A four-state model of the spin population of Cl in MgCl, bounded by hand

MgCl has a bond of 2.22 Å, with z pointing from Mg to Cl. Take the Coulomb Hamiltonian Ĥ of 9 electrons (20 more are frozen) in 8 orbitals: 7σ² 8σ² 3π⁴ 9σ¹ of Hartree–Fock (ROHF) in cc-pVTZ, and the 3 virtual combinations closest to the ANO-RCC-MB space. A is the spin population of Cl, n↑ − n↓ on that atom for the largest S_z. Atomic orbitals are the valence ANO-RCC-MB functions, projected on the active orbitals and Löwdin-orthogonalized.

Keep only the ROHF determinant Φ and the normalized parts 8σ 3π → 4π 10σ of ĤΦ, 3π → 4π of AΦ and 3π 9σ → 4π 10σ of ĤΦ. In that order, rounding defines a finite model. With rows separated by semicolons, the energy above Φ's, in 0.01 Eh, is
H = [0, 4, 1, 2; 4, 96, 0, 1; 1, 0, 34, −2; 2, 1, −2, 50],
and A = 0.0232 + 0.01B, with
B = [0, 0, 22, 0; 0, 0, −3, −5; 22, −3, 64, −1; 0, −5, −1, −21].
Enclose ⟨B⟩ in the lowest eigenvector ψ of H, whose eigenvalue is E₀. Bounds are rounded outwards.

The bounds on s² and 2sΔ, and the second proof's energy U, are rounded up before they are used. Widths and the percentage come from the printed numbers.

Without its first row and column, H has Gershgorin discs that start at 96 − 1 = 95, 34 − 2 = 32 and 50 − 1 − 2 = 47. By interlacing, its second eigenvalue is at least β = 32. The discs of B give −27 ≤ B ≤ 90. A trial vector with mean energy U and variance σ² is within an angle of ψ whose sine s obeys s² ≤ σ²/(σ² + (β − U)²). If B has mean b and variance Δ² in it, splitting ψ along and across it gives b − 2sΔ − s²(b + 27) ≤ ⟨B⟩ ≤ b + 2sΔ + s²(90 − b).

Φ itself has U = b = 0, σ² = 4² + 1² + 2² = 21 and Δ² = 22² = 484. So s² ≤ 21/(21 + 32²) ≈ 0.0201, 2sΔ ≤ 6.24, and ⟨B⟩ lies in [−7, 9].

First-order perturbation theory gives (1, −4/96, −1/34, −2/50), and 20 times that rounds to v = (20, −1, −1, −1). Then v·v = 403, Hv = (−7, −17, −12, −9) and Bv = (−22, 8, 380, 27), so U = −102/403 ≈ −0.25310, σ² = 563/403 − U² ≈ 1.3330, b = −855/403 ≈ −2.122 and Δ² = 145677/403 − b² ≈ 357.0. So s² ≤ 1.3330/(1.3330 + 32.253²) ≈ 0.00128, 2sΔ ≤ 1.36, and ⟨B⟩ lies in [−3.6, −0.6].

Correcting each entry but the first by its residual over H_ii − U gives (20, −1 + 17.3/96.3, −1 + 12.3/34.3, −1 + 9.3/50.3), and 5 times that rounds to v = (100, −4, −3, −4). Then v·v = 10041, Hv = (−27, 12, 6, 2) and Bv = (−66, 29, 2024, 107), so U = −2774/10041 ≈ −0.2762673, σ² = 913/10041 − U² ≈ 0.014604, b = −13216/10041 ≈ −1.316 and Δ² = 4113222/10041 − b² ≈ 407.9. So s² ≤ 0.014604/(0.014604 + 32.276²) ≈ 1.41×10⁻⁵, 2sΔ ≤ 0.152, and ⟨B⟩ lies in [−1.47, −1.16].

A second proof needs no gap. If H + λB − L is positive, its mean in ψ gives λ⟨B⟩ ≥ L − E₀ ≥ L − U, with U = −0.27626 from the last v. Each L is just under the lowest eigenvalue of H + λB, found numerically, at the best of 12 round λ of each sign. For λ = 0.005 and L = −0.28366 that matrix is [0.28366, 4, 1.11, 2; 4, 96.28366, −0.015, 0.975; 1.11, −0.015, 34.60366, −2.005; 2, 0.975, −2.005, 50.17866]. Eliminating from the last row up, exactly but shown rounded, leaves [0.203945, 3.961139, 1.189914; 3.961139, 96.264715, 0.023958; 1.189914, 0.023958, 34.523546], then [0.162932, 3.960313; 3.960313, 96.264699], and finally 0.162932 − 3.960313²/96.264699 ≈ 6×10⁻⁶. All pivots are positive, so ⟨B⟩ ≥ (−0.28366 + 0.27626)/0.005 = −1.48.

For λ = −0.005 and L = −0.26989 that matrix is [0.26989, 4, 0.89, 2; 4, 96.26989, 0.015, 1.025; 0.89, 0.015, 33.94989, −1.995; 2, 1.025, −1.995, 50.37489]. Eliminating from the last row up, exactly but shown rounded, leaves [0.190485, 3.959305, 0.969206; 3.959305, 96.249034, 0.055593; 0.969206, 0.055593, 33.870882], then [0.162752, 3.957714; 3.957714, 96.248943], and finally 0.162752 − 3.957714²/96.248943 ≈ 1×10⁻⁵. All pivots are positive, so ⟨B⟩ ≤ (−0.26989 + 0.27626)/(−0.005) = −1.274.

The second proof's interval is 1.5 times narrower than the first proof's best. Together they put ⟨B⟩ in [−1.47, −1.274], and this model's ⟨A⟩ in [0.0085, 0.01046]. Diagonalization (uncertified) gives E₀ = −0.27647, a second eigenvalue of 33.8 against β = 32, and ⟨B⟩ = −1.378, of whose size the width is 14%. With all ²A₁ states of these orbitals, ⟨A⟩ would be 0.032; the bounds cover neither the truncation nor the rounding.